Boundary terms in a cluster bound for the attractive Hubbard model on the stub chain at n = 1

Spin-½ electrons move on an infinite one-dimensional lattice with sites A, B and C in each cell. Each cell's bonds, with the far end's cell offset in brackets, are of two types:
  α (backbone): A–B, B–A(1)
  β (stubs): A–C
Coordination numbers are 3 for A, 2 for B, and 1 for C.

  H = −Σ_bonds t T_ij + Σ_sites (U/2) q_i²,

with T_ij = Σ_σ (c†_iσ c_jσ + h.c.) and q_i = n_i − 1. Here t = 1 and U = −3. There is n = 1 electron per site, and e is the ground-state energy per site.

Take the cluster A0 B0 C0 A1 B1 C1, with sites numbered 1 to 6 in that order. Sites are named by position, so B1 is site B of cell 1. Which equalities between the means of equivalent operators raise its lower bound on e most, starting from equal weights?

Bounds are rounded outwards (lower ones down, upper ones up). Gaps and percentages come from the printed numbers.

Averaging a ground state over the lattice's symmetries keeps its energy and gives equivalent terms equal means. So if a cluster operator h has the same total coefficient, for each type of term, as one cell of H, then 3e = ⟨h⟩, which is at least the lowest level λ of h over all sectors of particle number and Sᶻ. Particle–hole symmetry makes a chemical potential unnecessary. A cluster's means refer to the lowest state of h, or to a mixture if there are several. The cluster has the bonds α 12 24 45, β 13 46. Equal weights give
  h = −(2/3)(T_12 + T_24 + T_45) − 0.5(T_13 + T_46) − 0.75(q_1² + q_2² + q_3² + q_4² + q_5² + q_6²),
and e ≥ −2.2429. The largest sector has 400 states. Some of the means that should agree are (uncertified)
  q_1² 0.700, q_4² 0.658;
  q_2² 0.703, q_5² 0.783;
  q_3² 0.850, q_6² 0.889;
  T_12 1.305, T_24 0.904, T_45 1.312;
  T_13 1.065, T_46 0.822.

Upper bounds come from trial states. Uncorrelated sites, filled at random so as to minimize just the on-site terms, have energy −1.5. A BCS state (on-site pair amplitudes up to 0.41) gives e ≤ −2.0726. Matrix-product states of bond dimension 16, 40 and 100 give e ≤ −2.1288, −2.1331 and −2.1337. A gap is the distance from a lower bound to −2.1337, relative to the energy −1.5 + 2.1337 = 0.6337 gained over the uncorrelated sites.

If operators F and G are equivalent in the lattice, a multiple of F − G may be added to h, and the best one forces ⟨F⟩ = ⟨G⟩. We write P_ij = c†_i↑ c†_i↓ c_j↓ c_j↑ + h.c., Y_ij = Σ_σ (c†_iσ c_jσ + h.c.)(n_i,−σ − n_j,−σ)² and R_kij = c†_k↑ c†_k↓ (c_i↓ c_j↑ + c_j↓ c_i↑) + h.c. For the five types of operator whose means disagree most, among simple ones on up to three orbitals, imposing just the most violated relation gives
  Y_45 − Y_24, with mean 0.477: e ≥ −2.2356;
  T_45 − T_24, with mean 0.408: e ≥ −2.2370;
  q_6² T_45 − q_6² T_24, with mean 0.404: e ≥ −2.2366;
  q_6² T_12 − q_3² T_24, with mean 0.404: e ≥ −2.2355;
  Y_13 − Y_46, with mean 0.269: e ≥ −2.2403.
Each step below makes such trials and keeps the best, reoptimizing all coefficients. An arrow is a translation, and ~ another symmetry.
step | F | G | their sites | ⟨F⟩, ⟨G⟩ before | both after | lower bound | its rise as a share of the starting gap
1 | q_6² T_12 | q_3² T_24 | C1 A0 B0 ~ C0 B0 A1 | 1.154, 0.750 | 0.921 | −2.2355 | 6.8%
2 | P_13 | P_46 | A0 C0 → A1 C1 | 0.518, 0.221 | 0.295 | −2.2254 | 9.2%
3 | q_1 T_26 | q_4 T_23 | A0 B0 C1 ~ A1 B0 C0 | 0.286, 0.111 | 0.128 | −2.2214 | 3.7%
4 | q_5² T_46 | q_2² T_46 | B1 A1 C1 ~ B0 A1 C1 | 0.803, 0.658 | 0.644 | −2.2126 | 8.1%
5 | Y_13 | Y_46 | A0 C0 → A1 C1 | 0.888, 0.592 | 0.693 | −2.2068 | 5.3%
6 | q_1² q_3² | q_4² q_6² | A0 C0 → A1 C1 | 0.766, 0.588 | 0.640 | −2.1846 | 20%
7 | R_123 | R_426 | A0 B0 C0 ~ A1 B0 C1 | 0.322, 0.194 | 0.240 | −2.1822 | 2.2%
8 | q_5² T_24 | q_2² T_45 | B1 B0 A1 ~ B0 A1 B1 | 0.862, 0.713 | 0.810 | −2.1801 | 1.9%
9 | P_12 | P_24 | A0 B0 ~ B0 A1 | 0.367, 0.308 | 0.330 | −2.1791 | 0.9%
10 | q_4 q_6 | q_1 q_3 | A1 C1 → A0 C0 | −0.269, −0.386 | −0.309 | −2.1780 | 1.0%
11 | P_16 | P_34 | A0 C1 ~ C0 A1 | 0.133, 0.032 | 0.051 | −2.1772 | 0.7%
12 | q_6² T_34 | q_3² T_16 | C1 C0 A1 ~ C0 A0 C1 | −0.059, −0.131 | −0.087 | −2.1768 | 0.4%
13 | R_456 | R_123 | A1 B1 C1 → A0 B0 C0 | 0.270, 0.234 | 0.246 | −2.1765 | 0.3%
14 | R_614 | R_314 | C1 A0 A1 ~ C0 A0 A1 | −0.014, −0.066 | −0.041 | −2.1761 | 0.4%
15 | q_4 q_5 | q_1 q_2 | A1 B1 → A0 B0 | −0.311, −0.348 | −0.344 | −2.1757 | 0.4%

At step 6 the largest mismatch, 0.220 between q_2 q_4 and q_1 q_2, would have gained 0.0096, against 0.0222 for the one kept. Steps 1, 2, 3, 4, 5, 6, 7, 8, 9, 10, 11, 12, 13, 14 and 15 bring in operators that h did not contain. Rounded to three decimals, the final certificate adds to h
  0.347(q_6² T_12 − q_3² T_24) + 0.149(P_13 − P_46) + 0.037(q_1 T_26 − q_4 T_23) + 0.293(q_5² T_46 − q_2² T_46) + 0.17(Y_13 − Y_46) + 0.496(q_1² q_3² − q_4² q_6²) + 0.153(R_123 − R_426) + 0.13(q_5² T_24 − q_2² T_45) + 0.153(P_12 − P_24) + 0.067(q_4 q_6 − q_1 q_3) + 0.054(P_16 − P_34) + 0.051(q_6² T_34 − q_3² T_16) + 0.073(R_456 − R_123) + 0.045(R_614 − R_314) + 0.072(q_4 q_5 − q_1 q_2).
With 0, 1, 2, … electrons the lowest levels are about −4.50, −4.90, −6.47, −6.527, −6.527, −6.526, −6.527, −6.526, −6.527, −6.527, −6.47, −4.90, −4.50. The proved minimum gives e ≥ −6.5270/3 ≥ −2.1757.

Optimizing the weights of H's terms imposes 6 relations and gives −2.1833. Whole families, with S_i the spin at i, X_ij = Σ_σ (c†_iσ c_jσ + h.c.)(n_i,−σ − ½) and S_ij = ½ c†_i σ c_j + h.c. (σ being the Pauli matrices), add to that:
family | more relations | lower bound | share of that gap closed
+ q_k² S_i·S_j | 19 | −2.1753 | 16%
+ S_i·S_j | 6 | −2.1761 | 15%
+ P_ij | 6 | −2.1768 | 13%
+ X_ij | 7 | −2.1779 | 11%
+ q_i q_j | 6 | −2.1782 | 10%
+ Y_ij | 4 | −2.1785 | 10%
+ R_kij | 7 | −2.1793 | 8.1%
+ q_i² q_j² | 6 | −2.1798 | 7.1%
+ q_k T_ij | 7 | −2.1799 | 6.9%
+ q_k² T_ij | 12 | −2.1799 | 6.9%
+ S_k·S_ij | 7 | −2.1804 | 5.8%
+ T_ij | 1 | −2.1824 | 1.8%
+ the families on up to two orbitals together | 36 | −2.1713 | 24%
+ the families on up to three orbitals together | 88 | −2.1711 | 25%
The first eight families' largest mismatches at the optimized weights are q_3² S_4·S_6 −0.056 against q_6² S_1·S_3 −0.082; S_4·S_6 −0.065 against S_1·S_3 −0.094; P_16 0.177 against P_34 0.023; X_23 −0.056 against X_56 −0.134; q_3 q_4 −0.116 against q_1 q_6 −0.251; Y_13 0.844 against Y_46 0.729; R_423 −0.046 against R_126 −0.184; q_1² q_3² 0.660 against q_4² q_6² 0.622.
The last row took 6 s from a warm start, and the 15 chosen relations reach 94% of its gain over their starting point.

The gap 0.0374 of the best bound splits among the terms of H by the difference of their uncertified means:
term | coefficient per site | mean in the bound | in the best trial state | part of the gap
q_i² on A | −0.5 | 0.6743 | 0.6894 | −0.008
q_i² on B | −0.5 | 0.7287 | 0.7736 | −0.022
q_i² on C | −0.5 | 0.8784 | 0.8446 | 0.017
T_ij on α bonds | −2/3 | 1.1012 | 0.9227 | 0.119
T_ij on β bonds | −1/3 | 0.8889 | 1.0945 | −0.069

Result: −2.1711 ≤ e ≤ −2.1337, a gap of 5.9%. The lower bound comes from adding the families on up to three orbitals together, by a separate certificate that is not shown. The best mean-field energy found, −2.0726, is too high by 0.0611 to 0.0985.